Sturmian bounds for LiH₅⁷⁺ as a piece of the face-centred cubic lattice

Nuclei 1–6, of charges 1, 1, 1, 3, 1, 1, are fixed at (0,1,0), (0,1,2), (0,2,1), (1,0,0), (1,1,1) and (2,2,1), in units of 1.2/√2. An electron in ℝ³, at distances r₁, …, r₆ from them, has H = −½Δ − 1/r₁ − 1/r₂ − 1/r₃ − 3/r₄ − 1/r₅ − 1/r₆ in atomic units. We enclose its ground energy E.

Bounds are rounded outwards (lower ones down, upper ones up), and the ratios Mv/v up for E's lower bound and down for its upper one. Gaps and percentages of −E come from the printed bounds.

The point group is C₁, and no two sites are equivalent. The table gives the distances Rᵢⱼ, the potential of the other charges Zⱼ, and ⟨H⟩ (rounded up) in each nucleus's own 1s orbital. Distances, overlaps and matrices are shown rounded, but used unrounded.
site | to 1 | to 2 | to 3 | to 4 | to 5 | to 6 | Σ Zⱼ/Rᵢⱼ | 1s energy
1 | 0 | 1.70 | 1.2 | 1.2 | 1.2 | 2.08 | 5.24 | −4.82
2 | 1.70 | 0 | 1.2 | 2.08 | 1.2 | 2.08 | 4.18 | −4.20
3 | 1.2 | 1.2 | 0 | 2.08 | 1.2 | 1.70 | 4.53 | −4.41
4 | 1.2 | 2.08 | 2.08 | 0 | 1.2 | 2.08 | 3.11 | −7.60
5 | 1.2 | 1.2 | 1.2 | 1.2 | 0 | 1.2 | 5.83 | −5.16
6 | 2.08 | 2.08 | 1.70 | 2.08 | 1.2 | 0 | 3.83 | −3.99
Site 4 gives E ≤ −7.60, and merging all 8 units of charge gives E ≥ −32.

In the inner product of −½Δ + k²/2, k/rᵢ = Σₙ Pᵢₙ/n, where Pᵢₙ projects on the n² Sturmians of shell n about site i (hydrogen orbitals, all with exponent k). So H ≥ −k²/2 exactly when K = Σ ZᵢPᵢₙ/n is at most k (Birman–Schwinger). Past shell N, replacing 1/n by 1/(N+1) raises K and gives a lower bound on E, while replacing it by 0 gives an upper bound. As Σₙ Pᵢₙ = 1, either leaves a finite matrix.

For N = 1, K ≤ 4 + ½Σ ZᵢPᵢ₁, and that sum's nonzero eigenvalues are those of Mᵢⱼ = S(Rᵢⱼ)Zⱼ, with the overlap S(R) = (1+kR)e^(−kR). For a positive v, the top one lies between the least and greatest (Mv)ᵢ/vᵢ (Collatz–Wielandt). At k = 5.6, S(1.2) = 0.0093, S(1.70) = 0.00078 and the rest are under 0.0005. With v = 1 the greatest ratio is 3.019. So K ≤ 4 + 3.019/2 ≤ 5.6, and E ≥ −15.68.
For the upper bound, K ≥ Σ ZᵢPᵢ₁. At k = 3, S(1.2) = 0.126, S(1.70) = 0.037 and S(2.08) = 0.014. Here are M and a v:
M | 1 | 2 | 3 | 4 | 5 | 6 | v | Mv/v
1 | 1 | 0.037 | 0.126 | 0.377 | 0.126 | 0.014 | 1 | 3.011
2 | 0.037 | 1 | 0.126 | 0.043 | 0.126 | 0.014 | 0 | –
3 | 0.126 | 0.126 | 1 | 0.043 | 0.126 | 0.037 | 0 | –
4 | 0.126 | 0.014 | 0.014 | 3 | 0.126 | 0.014 | 5 | 3.050
5 | 0.126 | 0.126 | 0.126 | 0.377 | 1 | 0.126 | 1 | 3.011
6 | 0.014 | 0.014 | 0.037 | 0.043 | 0.126 | 1 | 0 | –
So K reaches 3.011 ≥ 3, and E ≤ −4.5.

More shells, with k tuned, give these bounds in interval arithmetic.
N | functions | tail 8/(N+1) | lower | upper | gap/(−E) | time
1 | 6 | 4 | −15.2 | −4.6 | 140% | 30 ms
2 | 30 | 8/3 | −11.0 | −5.2 | 77% | 30 ms
3 | 84 | 2 | −9.23 | −6.15 | 41% | 40 ms
4 | 180 | 8/5 | −8.49 | −6.76 | 23% | 70 ms
6 | 546 | 8/7 | −7.98 | −7.36 | 8.2% | 0.3 s
8 | 1224 | 8/9 | −7.84 | −7.54 | 4.0% | 2.2 s
9 | 1710 | 4/5 | −7.81 | −7.58 | 3.0% | 2.7 s
From N = 6 to 9 the gap falls like N^−2.4. At N = 9 the printed upper bound still doesn't beat site 4's single orbital, −7.60. An uncertified Ritz calculation in 303 Gaussians gives −7.72.

A cut only misprices the weight beyond it. Here, uncertified, are the N = 9 trial state's weights ⟨Pᵢₙ⟩ in percent, the Gaussians' ⟨1/rᵢ⟩ = −∂E/∂Zᵢ, and the same derivative of the N = 2 lower bound.
site | n=1 | 2 | 3 | 4 | 5 | 6 | 7 | n>7 | ⟨1/rᵢ⟩ | at N=2
1 | 3.4 | 15.9 | 32.5 | 23.9 | 7.6 | 5.0 | 2.6 | 9.1 | 0.910 | 1.56
2 | 0.1 | 1.0 | 5.5 | 15.8 | 24.2 | 18.3 | 8.8 | 26.3 | 0.513 | 1.54
3 | 0.2 | 1.4 | 6.4 | 16.2 | 23.2 | 17.6 | 8.8 | 26.2 | 0.522 | 1.54
4 | 84.8 | 12.3 | 2.3 | 0.5 | 0.1 | <0.1 | <0.1 | <0.1 | 2.85 | 4.62
5 | 4.6 | 16.8 | 31.5 | 23.1 | 7.6 | 4.9 | 2.5 | 9.0 | 0.935 | 1.56
6 | 0.1 | 0.8 | 4.7 | 15.2 | 24.8 | 19.1 | 8.9 | 26.4 | 0.506 | 1.54
So ⟨−½Δ⟩ ≈ −7.719 + 0.910 + 0.513 + 0.522 + 3×2.85 + 0.935 + 0.506 ≈ 4.2. Cutting only some sites from 6 shells to 2 drops the lower bound from −7.977 to −8.531 for {6} (7.3% of −E), −8.528 for {2} (7.3%), −8.525 for {3} (7.2%), −8.285 for {1} (4.1%), −8.284 for {5} (4.1%) and −7.981 for {4} (0.053%).

Changing the charge of {5}, at N = 6:
charge | E
0.25 | [−7.30, −6.68]
0.5 | [−7.52, −6.90]
0.75 | [−7.75, −7.13]
1 | [−7.98, −7.36]
1.25 | [−8.22, −7.60]
1.5 | [−8.46, −7.86]
E is concave in it, with slope −⟨1/r₅⟩. So the chords from 1 to 0.25 and 1.5 prove 0.080 ≤ ⟨1/r₅⟩ ≤ 2.20.